One biased qubit and two modes with transverse coupling

With Pauli matrices X, Y, Z and untruncated oscillators a and b, in units of a's quantum,
H = 0.1X + 1.5Z + a†a + 0.5b†b + 0.8X(a + a†) + 0.8X(b + b†).
Bound the ground energy E from below, by sums of squares and by constraints on the ground state's moments.

Bounds are rounded outwards (lower ones down, upper ones up). Gaps and percentages come from the printed numbers, unless stated otherwise.

H is real. A Ritz state with up to 20 quanta gives E ≤ −2.33549566, which is S ≈ 0.832 below the uncoupled level at −1.503. Dropping the squares A†A with A = 0.8X + a and 0.5A†A with A = 1.6X + b leaves −1.92 + 0.1X + 1.5Z, so E ≥ −3.4234, a gap of 1.3 S.

Any other squares A†A may be dropped too, if what remains acts on the qubit alone. Letting A combine a, a†, b, b† and qubit operators of the same symmetry gives −2.4713, closing 88% of that gap. Further terms in A, the best pair first, with the runners-up in brackets:
Zb and Zb†: −2.3988, 94% closed (in their place, the pair with Za would reach about −2.4245 and that with Xb −2.4544).
iYb and iYb†: −2.3715, 97% closed (in their place, the pair with Xb would reach about −2.3850 and that with Xa −2.3865).
Za and Za†: −2.3677, 97% closed (in their place, the pair with Xb would reach about −2.3712 and that with iYa −2.3712).
iYa and iYa†: −2.3624, 98% closed (in their place, the pair with Xb would reach about −2.3650 and that with Xa −2.3674).

Pruned and rounded, such a certificate is H = R + Σ Qᵢⱼvᵢ†vⱼ, with Q positive semidefinite and given by its lower triangle:
v = (X, iY, a, a†, iYb, iYb†, Zb, Zb†),
Q = [0.861; −0.75, 1.374; 0.7, −0.142, 0.96; 0.1, −0.142, 0, 0.04; 0.076, −0.169, −0.03, 0.03, 0.029; −0.076, 0.169, 0.03, −0.03, −0.029, 0.029; −0.159, 0.553, 0.063, −0.009, −0.05, 0.05, 0.34; −0.159, 0.247, 0.009, −0.063, −0.05, 0.05, 0.029, 0.102].
Expanding reproduces H's terms with oscillators, for example:
Xa: 0.7 + 0.1 = 0.8
Xb: 0.553 + 0.247 = 0.8
a†a: 0.96 + 0.04 = 1
b†b: 0.029 + 0.029 + 0.34 + 0.102 = 0.5
b: −0.169 + 0.169 = 0
iYa: 0.142 − 0.142 = 0
iYb: 0.159 − 0.159 = 0
Zb: −0.076 + 0.076 = 0
b²: −0.029 + 0.029 = 0
iYab: −0.03 + 0.03 = 0
What remains is R = −2.406, so E ≥ −2.406. This short version closes 94% of the first gap.

Allowing every A that is linear in the oscillators is the same as minimizing ⟨H⟩ over moments of degree 2 with all ⟨A†A⟩ ≥ 0, and gives −2.3624. An eigenstate also has ⟨[H, O]⟩ = 0, which that optimum violates. Of the most violated cases, these four gain most, with shares from unrounded bounds:
[H, Xb] = −0.8 − 0.5Xb + 3iYb has the mean 0.10. Imposed alone, it closes 26% of what is left.
[H, Zb] = −0.8iY − 0.2iYb − 0.5Zb − 1.6i(Yab + Ya†b + Yb² + Yb†b) has the mean 0.15. Imposed alone, it closes 10% of what is left.
[H, Xb²] = −1.6b − Xb² + 3iYb² has the mean −0.19. Imposed alone, it closes 6.2% of what is left.
[H, Xa] = −0.8 − Xa + 3iYa has the mean 0.060. Imposed alone, it closes 5.7% of what is left.
A ground state has ⟨O†[H, O]⟩ ≥ 0 as well, since O cannot lower its energy. The cases that limit the fourth moments are
O = a²: ⟨1.6Xa†²a + 2a†²a²⟩ ≤ 0.
O = ab: ⟨0.8(Xa†b†a + Xa†b†b) + 1.5a†b†ab⟩ ≤ 0.
O = b²: ⟨1.6Xb†²b + b†²b²⟩ ≤ 0.

In the table O runs over the products whose commutator fits the degree, and ⟨Oᵢ†[H, Oⱼ]⟩ is a positive matrix.
constraints | moments | lower bound | gap/S | time
degree 2: squares | 32 | −2.3624 | 0.032 | 10 ms
and [H, O] | 32 | −2.3378 | 0.0028 | 20 ms
and O†[H, O] | 32 | −2.3378 | 0.0028 | 30 ms
degree 4: squares alone | 145 | −2.3624 | 0.032 | 0.1 s
and O†[H, O] for O = a², ab, b² | 145 | −2.3402 | 0.0057 | 70 ms
and [H, O] | 145 | −2.33577 | 3.3e-4 | 80 ms
and O†[H, O] | 145 | −2.33549578 | 1.4e-7 | 0.3 s
Squares of degree 4 alone gain nothing, as their quartic terms cannot cancel. The solver's residuals are bounded with the ground state's ‖aᵏψ‖ ≤ 0.8ᵏ and ‖bᵏψ‖ ≤ 1.6ᵏ, which follow from taking those powers for O. Maximizing ⟨H⟩ under the last row's constraints gives E ≤ −2.33523 with no trial state.

With ⟨H⟩ held below the Ritz bound, the sixth row encloses these moments of the equal mixture of ground states:
moment | first row's optimum (uncertified) | proved
⟨X⟩ | −0.574 | [−0.90, −0.87]
⟨Z⟩ | −0.445 | [−0.425, −0.421]
⟨Xa⟩ | −0.662 | [−0.665, −0.661]
⟨Xb⟩ | −1.274 | [−1.306, −1.297]
⟨a²⟩ | 0.529 | [0.529, 0.532]
⟨a†a⟩ | 0.503 | [0.511, 0.516]
⟨b†b⟩ | 1.914 | [2.02, 2.05]